Certifying the spin gap of the anion of pyrimidine in the Pariser–Parr–Pople model

The neutral parent is C₄H₄N₂, with the SMILES c1cncnc1. Its six heavy atoms, numbered in that order, have one π orbital each, and the six bonds are 1–2–3–4–5–6 and 1–6. The Hamiltonian is H = −t Σ hᵢⱼ + Σ εᵢnᵢ + U Σ nᵢ↑nᵢ↓ + Σ Vᵢⱼ(nᵢ − 1)(nⱼ − 1), where hᵢⱼ = Σσ (c†ᵢσ cⱼσ + h.c.) hops along a bond. Here t = 2.4 eV and U = 11.26 eV. The site energy εᵢ is −2 eV on nitrogens 3 and 5, and 0 elsewhere. The geometry is idealized as flat, with bonds of 1.4 Å and regular rings. The last sum has each pair of atoms once. At r Å apart, Vᵢⱼ is Ohno's form U/√(1 + (Ur/14.4)²) rounded to 0.01 eV, which at the shortest distances gives 7.59 eV at 1.40 Å, 5.25 eV at 2.425 Å and 4.68 eV at 2.80 Å.

For seven π electrons in this finite lattice model, E(S) is the lowest energy with total spin S. Which spin lies lowest, and by how much?

Bounds are rounded outwards (lower ones down, upper ones up). Gaps and percentages come from the rounded numbers.

The Hückel levels are −5.642, −3.600, −2.687, 1.600, 2.042 and 4.287 eV, so seven free electrons leave an open shell, with one in the orbital at 1.600 eV. Atom by atom, the frontier orbital is (0, 0.59, −0.39, 0, 0.39, −0.59) at 1.600 eV.

S | multiplets | free electrons | E(S) ≤ (numerical eigenvector)
1/2 | 210 | −22.26 | −8.056
3/2 | 84 | −17.53 | −3.977
5/2 | 6 | −9.64 | 1.619

The trial states suggest Δ = E(3/2) − E(1/2) ≈ 4.079 eV, but a positive lower bound on Δ needs a lower bound on E(3/2) above −8.056 eV. We minimize ⟨H⟩ over moments for which ⟨A†B⟩ is a positive semidefinite matrix, and verify the dual solution in interval arithmetic. The sector enters as ⟨A†Z⟩ = 0 for Z = Σnᵢ − 7 and the total Sᶻ − S and S⁺, which annihilate a multiplet's top state. Operators that lead to an impossible sector are set to annihilate the state. Moments are averaged over the symmetry (2↔6, 3↔5). Rung 0 draws A and B from 1, cᵢσ, nᵢ, nᵢ↑nᵢ↓, cᵢ↑cᵢ↓ and the spins Sᵢ, and each later rung adds a family, all together with adjoints, spin-rotated images and i ↔ j.

rung | added | moments | seconds | E(1/2) ≥ | E(3/2) ≥ | Δ ≥ | Δ ≤
0 | – | 123 and 123 | 0.3 | −11.831 | −7.033 | 1.023 | 7.854
1 | nᵢ↓cᵢ↑ on the 6 atoms | 173 and 173 | 0.3 | −10.561 | −6.286 | 1.770 | 6.584
2 | c†c and cc on all 15 pairs (the D, Q and G conditions) | 623 and 623 | 4.9 | −8.167 | −3.997 | 4.059 | 4.190
3 | Sᶻᵢcⱼ↑ + S⁻ᵢcⱼ↓ on the 6 bonds | 729 and 729 | 5.9 | −8.167 | −3.997 | 4.059 | 4.190
4 | nᵢcⱼ↑ on the 6 bonds | 925 and 925 | 7.3 | −8.159 | −3.997 | 4.059 | 4.182
5 | c†ⱼ↓cᵢ↑cᵢ↓ on the 6 bonds | 1187 and 1187 | 8.6 | −8.144 | −3.997 | 4.059 | 4.167
6 | Sᶻᵢcₖ↑ + S⁻ᵢcₖ↓ on the 6 pairs i, k two bonds apart | 1513 and 1513 | 15 | −8.135 | −3.995 | 4.061 | 4.158

Rung 0 is the first to prove Δ > 0, and the last bracket is 2.4% as wide as the expected gap. For the other spins, a certified diagonalization gives E(5/2) ≥ 1.618 eV. So the ground state is a doublet, and these bounds put every other spin at least 4.061 eV higher. Here the sectors are small enough for verified Cholesky factorizations of H − E. With the numerical eigenvectors they give −8.0567 ≤ E(1/2) ≤ −8.0566 eV and −3.9776 ≤ E(3/2) ≤ −3.9775 eV, so 4.0790 ≤ Δ ≤ 4.0792 eV. The differences of each rung's two lower bounds, 4.275, 4.170, 4.170, 4.162, 4.147 and 4.140 eV from rung 1 on, are only estimates. At rung 6, a rotation-invariant mixture with only ⟨S²⟩ ≥ 15/4 has 691 moments and gives E(3/2) ≥ −4.775 eV, a loss of 0.780 eV. Keeping Sᶻ = 3/2 but dropping the condition on S⁺ gives −3.995 eV, with no loss at these digits.

Some uncertified moments at rung 6, beside the symmetry-averaged trial states', are:

moment | S = 1/2, optimum | S = 1/2, trial | S = 3/2, optimum | S = 3/2, trial
⟨Sᶻ₁⟩ | −0.044 | −0.052 | 0.381 | 0.386
⟨Sᶻ₂⟩ | 0.195 | 0.203 | 0.278 | 0.279
⟨Sᶻ₃⟩ | 0.082 | 0.082 | 0.135 | 0.131
⟨Sᶻ₄⟩ | −0.009 | −0.018 | 0.293 | 0.294
⟨h₁₂⟩ | 1.268 | 1.288 | 0.496 | 0.487
⟨h₂₃⟩ | 0.757 | 0.728 | 1.058 | 1.068
⟨h₃₄⟩ | 1.261 | 1.286 | 0.770 | 0.774
electrons per orbital at −3.600 | 1.970 | 1.977 | 1.962 | 1.973
electrons per orbital at −2.687 | 1.945 | 1.949 | 1.053 | 1.042
electrons per orbital at 1.600 | 0.964 | 1.001 | 1.008 | 1.008
electrons per orbital at 2.042 | 0.093 | 0.047 | 0.888 | 0.887
electrons per orbital at 4.287 | 0.048 | 0.041 | 0.145 | 0.141